Order of two Bloch levels at M in a hexagonal lattice with space group P6mm

A particle in the infinite continuum has H = −∇² + V, with

V = 0.5 C₁ + 0.6 C₂ − 0.3 C₃
C₁ = cos z
C₂ = sin z
C₃ = [cos x + cos y + cos(x − y)] cos z

The coordinates are the phases bᵢ·r of the cell's reciprocal basis, so ∇² = ∂x² + ∂x∂y + ∂y² + 1.5∂z², with energies in units of ħ²b₁²/2m. Reciprocal vectors G = (h, j, l) have integer entries, and |G|² = h² + hj + j² + 1.5l².

At Bloch vector k = (1/2, 0, 0), sector A is even under (x, y, z) → (−x, −x + y, z) and (−x, −y, z). Sector B is even under (x, x − y, z), and odd under (−x, −x + y, z). Bound their lowest levels, E_A and E_B, and Δ = E_B − E_A.

Bounds are rounded outwards (lower ones down, upper ones up), and each term in a sum's upper bound is rounded up. Percentages and bounds on Δ come from the printed numbers.

Term by term V ≥ −(0.5×1 + 0.6×1 + 0.3×3) = −2, and subdividing the cell proves V ≥ v = −1.13.

Sector A has symmetrized waves of kinetic energy 0.25, 0.75, 1.75, …, of which six are needed.

function | kinetic energy t | mean square
f₁ = cos(x/2) | 0.25 | 1/2
f₂ = cos(x/2) cos z | 1.75 | 1/4
f₃ = cos(x/2) sin z | 1.75 | 1/4
f₄ = cos(x/2 − y) cos z | 2.25 | 1/4
f₅ = cos(3x/2 − y) cos z + cos(x/2 + y) cos z | 3.25 | 1/2
f₆ = cos(3x/2) cos z | 3.75 | 1/4

C₁f₁ = f₂
C₂f₁ = f₃
C₃f₁ = (1/2) f₂ + f₄ + (1/2) f₅ + (1/2) f₆
Vf₁ = 0.35 f₂ + 0.6 f₃ − 0.3 f₄ − 0.15 f₅ − 0.15 f₆

So f₁ has energy θ = 0.25, and squared couplings (after normalization) w₂ = 0.35²/2 = 0.06125, w₃ = 0.6²/2 = 0.18, w₄ = 0.3²/2 = 0.045, w₅ = 0.15² = 0.0225 and w₆ = 0.15²/2 = 0.01125. W = V − v is nonnegative with mean 1.13 in f₁, so Cauchy–Schwarz gives W ≥ |Wf₁⟩⟨Wf₁|/⟨f₁, Wf₁⟩ (Aronszajn). This rank-one term lifts the lowest level of −∇² + v from −0.88 to at least E, for any E between that and the next level, −0.38, at which Σ w/(t + v − E) ≤ 1.13²/(E + 0.88) − 1.13. At E = −0.39 the left side is 0.24125/1.01 + 0.045/1.51 + 0.0225/2.51 + 0.01125/3.01 ≤ 0.239 + 0.030 + 0.009 + 0.004 = 0.282 and the right is at least 1.475, so E_A ≥ −0.39. V averages 0 in f₃, so f₁ + u f₃ has energy (0.25 + 0.6 u + 0.875 u²)/(1 + 0.5 u²), and u = −0.37 gives E_A ≤ 0.14.

Sector B starts at t = 0.25, 1.75, 1.75, …, of which five are needed.

function | t | mean square
g₁ = sin(x/2) | 0.25 | 1/2
g₂ = sin(x/2) sin z | 1.75 | 1/4
g₃ = sin(x/2) cos z | 1.75 | 1/4
g₄ = sin(3x/2 − y) cos z + sin(x/2 + y) cos z | 3.25 | 1/2
g₅ = sin(3x/2) cos z | 3.75 | 1/4

C₁g₁ = g₃
C₂g₁ = g₂
C₃g₁ = −(1/2) g₃ + (1/2) g₄ + (1/2) g₅
Vg₁ = 0.6 g₂ + 0.65 g₃ − 0.15 g₄ − 0.15 g₅

Here θ = 0.25, and w₂ = 0.6²/2 = 0.18, w₃ = 0.65²/2 = 0.21125, w₄ = 0.15² = 0.0225 and w₅ = 0.15²/2 = 0.01125. Now W has mean 1.13, and E = −0.12 lies between −0.88 and 0.62. The sum is 0.39125/0.74 + 0.0225/2.24 + 0.01125/2.74 ≤ 0.529 + 0.011 + 0.005 = 0.545, against 1.13²/0.76 − 1.13 ≥ 0.55, so E_B ≥ −0.12. V averages 0 in g₃, so g₁ + u g₃ has energy (0.25 + 0.65 u + 0.875 u²)/(1 + 0.5 u²), and u = −0.4 gives E_B ≤ 0.13.

So far −0.26 ≤ Δ ≤ 0.52, which leaves the order open. Now let P project on a sector's n functions of least kinetic energy, listed above or not. Ritz's upper bound ignores the rest. Schur's lower bound keeps the couplings to them, but lowers V to −1.13 among them. Aronszajn's lowers W = V + 1.13 ≥ 0 to WP(PWP)⁻¹PW, and also bounds the second level, which Temple's inequality needs.

sector | n | Ritz (upper) | Schur | Aronszajn | Temple | (upper − best lower)/splitting | time
A | 1 | 0.25 | −0.39 | −0.39 | no bound | 1122% | 4 ms
A | 5 | 0.102 | 0.030 | 0.043 | −0.183 | 103% | 5 ms
A | 11 | 0.0713 | 0.0637 | 0.0641 | 0.0087 | 13% | 5 ms
A | 27 | 0.06585 | 0.06545 | 0.06547 | 0.06006 | 0.67% | 7 ms
A | 67 | 0.0655177 | 0.0655127 | 0.0655128 | 0.0653757 | 0.0086% | 14 ms
A | 151 | 0.06551315 | 0.06551314 | 0.06551314 | 0.06551309 | 1.8×10⁻⁵% | 48 ms
B | 1 | 0.25 | −0.23 | −0.12 | −0.90 | 648% | 5 ms
B | 4 | 0.023 | 0.002 | 0.004 | −0.030 | 33% | 4 ms
B | 10 | 0.0128 | 0.0075 | 0.0078 | −0.0057 | 8.8% | 5 ms
B | 26 | 0.00860 | 0.00842 | 0.00843 | 0.00772 | 0.30% | 6 ms
B | 58 | 0.0084497 | 0.0084472 | 0.0084472 | 0.0084260 | 0.0044% | 11 ms
B | 128 | 0.00844739 | 0.00844738 | 0.00844738 | 0.00844734 | 1.8×10⁻⁵% | 30 ms

Hence −0.05706577 ≤ Δ ≤ −0.05706575, and B is lower. Among all the levels at this k (uncertified), E_A is band 2 and E_B is band 1.

First-order perturbation theory gives Δ = 0, missing the splitting. Second order gives 0.25 − 0.24125/1.5 − 0.045/2 − 0.0225/3 − 0.01125/3.5 ≈ 0.05595 for A, which is provably too low, by about 17% of |Δ|. For B it gives 0.25 − 0.39125/1.5 − 0.0225/3 − 0.01125/3.5 ≈ −0.02155, which is provably too low, by about 53% of |Δ|.

Against E_B ≈ 0.008447, at n = 10 the Ritz value, 0.012735, is 0.004288 too high and the Schur bound, 0.007525, is 0.000922 too low. The omitted part of the state has mean kinetic energy 6.4 and mean potential −0.04 (uncertified), where the bound assumes −1.13. Giving every omitted function the least of their kinetic energies, 4.75, makes the Schur bound 0.005046, which multiplies its error by 3.7. Using the floor −2 instead makes the Schur bound 0.006462, which multiplies its error by 2.2.